Zero-point energy of ¹³³Cs¹⁹⁷Au from local energies

The ¹Σ⁺ state of ¹³³Cs¹⁹⁷Au, not rotating, is modelled in cm⁻¹ on the whole line by

H = −0.1608 d²/dx² + V, V = 12600y² + 100y³ + 2500y⁴, y = 1 − e⁻ˣ < 1.

Here x = 0.87(r − 3.165) for a bond length r in Å, and the reduced mass 79.358 u gives the kinetic coefficient K = 0.1608. V was fitted to CCSD(T)/def2-TZVPP energies from 2.85 to 3.64 Å (rms error 0.4 cm⁻¹ about its unrounded minimum) and made to keep a single well outside that range; the rounded numbers define H.

Enclose the lowest eigenvalue E₀, and test the spectroscopic formulas for ¹³³Cs¹⁹⁷Au against it. All claims are about this model, not about experiment.

Bounds, including any figure marked "at least", are rounded outwards (lower ones down, upper ones up). Slacks and percentages come from the printed numbers.

Expanding, V = 12600(x² − 0.9921x³ + 0.7698x⁴ + …). Perturbation theory then gives levels Y₀₀ + ωₑ(v + ½) − ωₑxₑ(v + ½)², with ωₑ = 2√(0.1608·12600) = 90.0239968, ωₑxₑ = 0.1110476 and Dunham's constant Y₀₀ = 0.0118025.

A Morse curve D(y − η)² has levels (2v + 1)√(KD)(1 − η) − K(v + ½)². With D = 12608 and η = −7×10⁻⁶, V minus that curve is about −6.178×10⁻⁷ − 0.1765y − 8y² + 100y³ + 2500y⁴, which is at least −0.0083 (lowest at y = −0.054). So

E₀ ≥ √(0.1608·12608)·1.000007 − 0.1608/4 − 0.0083 ≥ 44.978.

For A = d/dx + W(y), H = K A†A + U with U = V − KW² + K(1 − y)dW/dy, so E₀ ≥ min U. A linear W repeats the Morse comparison. A term wy² in W would cancel the 100y³ at w ≈ 1.11, and keeps U bounded below for |w| < √(2500/0.1608) = 125. Take

W = −0.496 + 280.02y + 1.1y²,
U ≈ 44.9877 − 0.006458y − 8.699y² + 0.9401y³ + 2500y⁴.

U has minima 44.9803 at y = −0.042 and 44.9799 at y = 0.042, so E₀ ≥ 44.979. That removes 5.6% of the Morse bound's slack. It is still 0.017 under the best upper bound below, 44.99598219. In an uncertified grid solution the discarded K⟨A†A⟩ accounts for 1.6×10⁻⁵ cm⁻¹, and the rest is the mean of U above the bound.

From above, take φ = exp(−279.7x − 280.2e⁻ˣ). Integrating by parts, 560.4⟨yⁿ⁺¹⟩ = (1 − n)⟨yⁿ⟩ + n⟨yⁿ⁻¹⟩, so ⟨y⟩ = 0.001784, ⟨y²⟩ = 0.001784439686, ⟨y³⟩ = 3.1842×10⁻⁶ and ⟨y⁴⟩ = 9.541311×10⁻⁶. The kinetic energy is 0.1608·279.7/2, and

E₀ ≤ ⟨H⟩ ≈ 22.48788000 + 22.48394004 + 0.00031842 + 0.02385328, at most 44.9959918.

The local energy Hφ/φ ≈ 45.016 − 24.74y² + 100y³ + 2500y⁴ has variance σ² = 0.0020796. Also V ≥ 12600y² − 0.1, which puts E₁ above 134.5. Temple's inequality, E₀ ≥ ⟨H⟩ − σ²/(E₁ − ⟨H⟩), then lowers ⟨H⟩ by 0.0020796/(134.5 − 44.9959918) ≈ 0.00002323, to E₀ ≥ 44.9959685.

Now multiply φ by a polynomial F(y). Any positive ψ gives Barta's bound E₀ ≥ min Hψ/ψ, which is the factorization with W = −ψ′/ψ; a linear program chooses F for it. Temple's bound uses the F of lowest energy (Ritz's). Each slack is the distance below 44.99598219, relative to the anharmonic shift |E₀ − ωₑ/2| = 0.0160.

degree ≤ | Barta | slack | Temple | slack | Ritz (upper) | time
0 | 44.906 | 562% | 44.9959685 | 0.086% | 44.9959918 | 100 ms
2 | 44.978 | 112% | 44.995968 | 0.089% | 44.9959872 | 400 ms
4 | 44.979 | 106% | 44.99598206 | 0.00081% | 44.99598222 | 500 ms
6 | 44.99562 | 2.3% | 44.99598218 | 6.3×10⁻⁵% | 44.99598219 | 1.4 s
8 | 44.9959772 | 0.031% | 44.99598218 | 6.3×10⁻⁵% | 44.99598219 | 2.6 s

Barta's certificate for degree ≤ 6 is F = 1 − 0.003594y + 0.0632y² − 0.297y³ − 7.197y⁴ − 5y⁵ + 14.44y⁶. Its local energy dips to 44.995626 at y = −0.080, 44.995626 at y = −0.006, 44.995627 at y = 0.066, 64 at y = 0.718 and 1584 at y = 0.816, while φ has an rms width of 0.042 in y. Sturm's theorem shows that neither F nor (H − 44.99562)(Fφ)/φ has a root with y ≤ 1.

Barta's bound passes Temple's for φ alone at degree 8. For ¹³³Cs¹⁹⁷Au the best enclosure is 44.99598218 ≤ E₀ ≤ 44.99598219 cm⁻¹. Hence ωₑ/2 = 45.0120 is too high by at least 0.016, ωₑ/2 − ωₑxₑ/4 = 44.9842 is too low by at least 0.011 and ωₑ/2 − ωₑxₑ/4 + Y₀₀ = 44.9960390 is too high by at least 5.6×10⁻⁵.

Gaps and ratios use the printed bounds unless stated. Intermediate decimals and uncertified values are each rounded from full precision, but the tested formulas use the printed constants. The final lower bound is the table's at degree 6, and the worked certificates are lower rungs.